The transverse-field Ising model on a 6-site fragment of the face-centred cubic lattice, at Γ = 1.5

With Pauli matrices on 6 sites, H = C − Γ Σ Xᵢ and C = Σ J ZᵢZⱼ over 8 bonds:
J = 1 on 1–2, 1–3, 2–3, 2–4, 2–5, 2–6, 3–6, 5–6
Bound the lowest energy E₀.

Bounds are rounded outwards (lower ones down, upper ones up), and the values g(b) are rounded down before they are summed. Errors come from the printed bounds.

C is least, −4, in 8 configurations, such as {2,3} down, which frustrates 2–3, 5–6. So −4 − 6×1.5 = −13 ≤ E₀ ≤ −9, the energy with every X = 1. Give each site half of its bonds' energy, of size at most ½Σ|J|. Xᵢ anticommutes with that, so E₀ ≥ −√(1.5² + 0.5²) − 2×√(1.5² + 1²) − 2×√(1.5² + 1.5²) − √(1.5² + 2.5²) ≥ −12.345. That ignores frustration. Sharing out only 0.55C, and bounding the rest by C's minimum, E₀ ≥ −0.45×4 − √(1.5² + 0.275²) − 2×√(1.5² + 0.55²) − 2×√(1.5² + 0.825²) − √(1.5² + 1.375²) ≥ −11.979.

No off-diagonal element is positive, so E₀ ≥ min Hψ/ψ over configurations, for any ψ > 0 (Barta). Take ψ = r^(C/2) with r = 0.78. If flipping site i raises C by 2bᵢ, then Hψ/ψ = Σ g(bᵢ) with g(b) = −b/2 − 1.5×0.78ᵇ, which is at least −2.934 at b = 5, −2.212 at 3, −1.913 at 2, −1.67 at 1, −1.5 at 0, −1.424 at −1, −1.466 at −2, −1.661 at −3, −2.696 at −5. The worst configuration at each value of C:
C | configurations | down spins of the worst | Hψ/ψ
−4 | 8 | {2,3} | g(3) + g(2) + 3g(1) + g(0) ≥ −10.635
−2 | 18 | {2} | g(5) + g(1) + 2g(0) + 2g(−1) ≥ −10.452
0 | 18 | {3,4} | g(3) + g(1) + g(0) + 2g(−1) + g(−2) ≥ −9.696
2 | 12 | {3} | g(3) + g(0) + 2g(−1) + g(−2) + g(−3) ≥ −9.687
4 | 4 | {1} | g(2) + 2g(−1) + g(−2) + 2g(−3) ≥ −9.549
6 | 2 | {4} | g(1) + 2g(−2) + 3g(−3) ≥ −9.585
8 | 2 | {} | g(−1) + 2g(−2) + 2g(−3) + g(−5) ≥ −10.374
So Barta's bound is E₀ ≥ −10.635.

The eigenvector certifies −10.02535 ≤ E₀ ≤ −10.02534. It has mean X ≈ 0.91, and weight ≈ 0.35 on the 8 minima of C. Optimized Barta and Rayleigh bounds, with sizes counted after symmetry, and errors from that upper end relative to the 1.02534 that it gains below −9:
  log ψ ∝ C (1 parameter): −10.605 (57%) and −10.000 (2.5%)
  a weight per bond (5 parameters): −10.454 (42%) and −10.008 (1.7%)
  + ZᵢZⱼ at distance 2 (9 parameters): −10.098 (7.1%) and −10.02488 (0.045%)
  + any function of each bᵢ (13 parameters): −10.0330 (0.75%) and −10.02531 (<0.01%)
Minimizing ⟨H⟩ subject only to ⟨O†O⟩ ≥ 0 needs no enumeration. It gives −10.094 (6.7%; 31 moments) with O spanned by 1 and single Paulis, −10.094 (6.7%; 53 moments) with bond ZZ too and −10.02558 (0.023%; 188 moments, 0.1 s) with all bond strings.

The two simple lower bounds at other fields, each retuned, with wC shared out among the sites and the rest bounded by C's minimum:
Γ | w | anticommutation ≥ | r | Barta ≥ | E₀ ≤
0.25 | 0.1 | −5.34 | 0.52 | −4.75 | −4.43
1 | 0.4 | −9.33 | 0.717 | −8.04 | −7.40
3 | 1 | −19.98 | 0.865 | −18.99 | −18.57
10 | 1 | −60.65 | 0.953 | −60.38 | −60.18